Two electrons on a ring with a barrier

Two electrons (ħ = m = 1) move in the continuum on a ring of circumference 16, with −8 ≤ x ≤ 8, in the potential v(x) = 2χ[−0.25, 0.25], where χ is 1 on its interval and 0 elsewhere. They have the softened Coulomb repulsion w(r) = 1/√(r² + 0.0625) along the chord r = (16/π)|sin(πΔx/16)|. E is the lowest singlet without flux. What does a flux Φ of half a quantum do?

Bounds, including those on w and one-electron levels, are rounded outwards (lower ones down, upper ones up). Tabulated gaps come from the printed numbers.

The lowest one-electron levels are:
Φ | orbital | free wavenumber | energy to first order in v | certified at least
0 | 1 | 0 | 0 + 0.063 | 0.015
0 | 2, 3 | ±(1/8)π | 0.077 + 0.063 ± 0.062 | 0.077, 0.143
0 | 4, 5 | ±(1/4)π | 0.308 + 0.063 ± 0.061 | 0.309, 0.405
½ | 1, 2 | ±(1/16)π | 0.019 + 0.063 ± 0.062 | 0.019, 0.063
Dropping w gives E ≥ 2 × 0.015 = 0.030, and w ≥ w(16/π) ≥ 0.196 raises that to 0.226.

A preliminary trial state gives E ≤ 0.32. Bazley's inequality w ≥ P[P(w + c)⁻¹P]⁻¹P − c holds for any projection P and shift c > 0. If P keeps the orbital products with energy under the cutoff 0.32 + c, all others stay at or above 0.32, and a finite matrix gives the bound. For the orbitals (1,1) alone, ⟨w⟩ ≈ 0.659 would become 1/1.689 − 0.2 ≈ 0.392 at c = 0.2. The cutoff 0.52 keeps eleven singlets and gives 0.316. The best trial state's main configurations in the first eight orbitals have these uncertified weights.
orbitals | energy | in that matrix's lowest state | in the best trial state
(1,1) | 2 × 0.015 = 0.030 | 0.5546 | 0.5502
(2,2) | 2 × 0.077 = 0.154 | 0.2883 | 0.2908
(1,3) | 0.015 + 0.143 = 0.158 | 0.1363 | 0.1371
(3,3) | 2 × 0.143 = 0.286 | 0.0191 | 0.0196
(2,4) | 0.077 + 0.309 = 0.386 | 0.0012 | 0.0014
(1,5) | 0.015 + 0.405 = 0.420 | 0.0005 | 0.0005
(3,5) | 0.143 + 0.405 = 0.548 | left out | 0.0003
all others | – | under 0.0005 | 0.0001

Rayleigh–Ritz gives upper bounds, and gaps are relative to w's effect, 0.287.
c | cutoff | states | lower | upper | gap | time
0.2 | 0.52 | 11 | 0.31664 | 0.31724 | 0.21% | 20 ms
1 | 1.32 | 27 | 0.31676 | 0.31691 | 0.052% | 20 ms
3 | 3.32 | 72 | 0.316806 | 0.316858 | 0.018% | 30 ms
10 | 10.32 | 219 | 0.316822 | 0.316839 | 0.0059% | 60 ms
So 0.316822 ≤ E ≤ 0.316839. Even without w, the enclosures of the orbital energies would leave a gap of 5.5×10⁻⁶. The trial state has ⟨w⟩ ≈ 0.226 and largest natural occupations 1.326, 0.584, 0.090, under 0.001.

The same method encloses the other states.
state | bound without w | main orbitals and weight | lower | upper | minus E
lowest triplet at Φ = 0 | 0.092 | (1,2), 95% | 0.3265779 | 0.3265849 | [0.0097389, 0.0097629]
lowest singlet at Φ = ½ | 0.038 | (1,1), 46% | 0.3260756 | 0.3260853 | [0.0092366, 0.0092633]
lowest triplet at Φ = ½ | 0.082 | (1,2), 96% | 0.317379 | 0.317393 | [0.000540, 0.000571]
The flux raises the ground state by between 0.000540 and 0.000571. The ground state is a singlet at Φ = 0 and a triplet at Φ = ½.

Other repulsions give:
w | ground state at Φ = 0 | at Φ = ½ | shift
0.1/√(r² + 0.0625) | singlet [0.08394, 0.08396] | singlet [0.09385, 0.09387] | [0.00989, 0.00993]
0.25/√(r² + 0.0625) | singlet [0.13493, 0.13495] | triplet [0.14434, 0.14436] | [0.00939, 0.00943]
0.5/√(r² + 0.0625) | singlet [0.20042, 0.20044] | triplet [0.20339, 0.20341] | [0.00295, 0.00299]
1.5/√(r² + 0.0625) | singlet [0.42806, 0.42808] | triplet [0.42821, 0.42823] | [0.00013, 0.00017]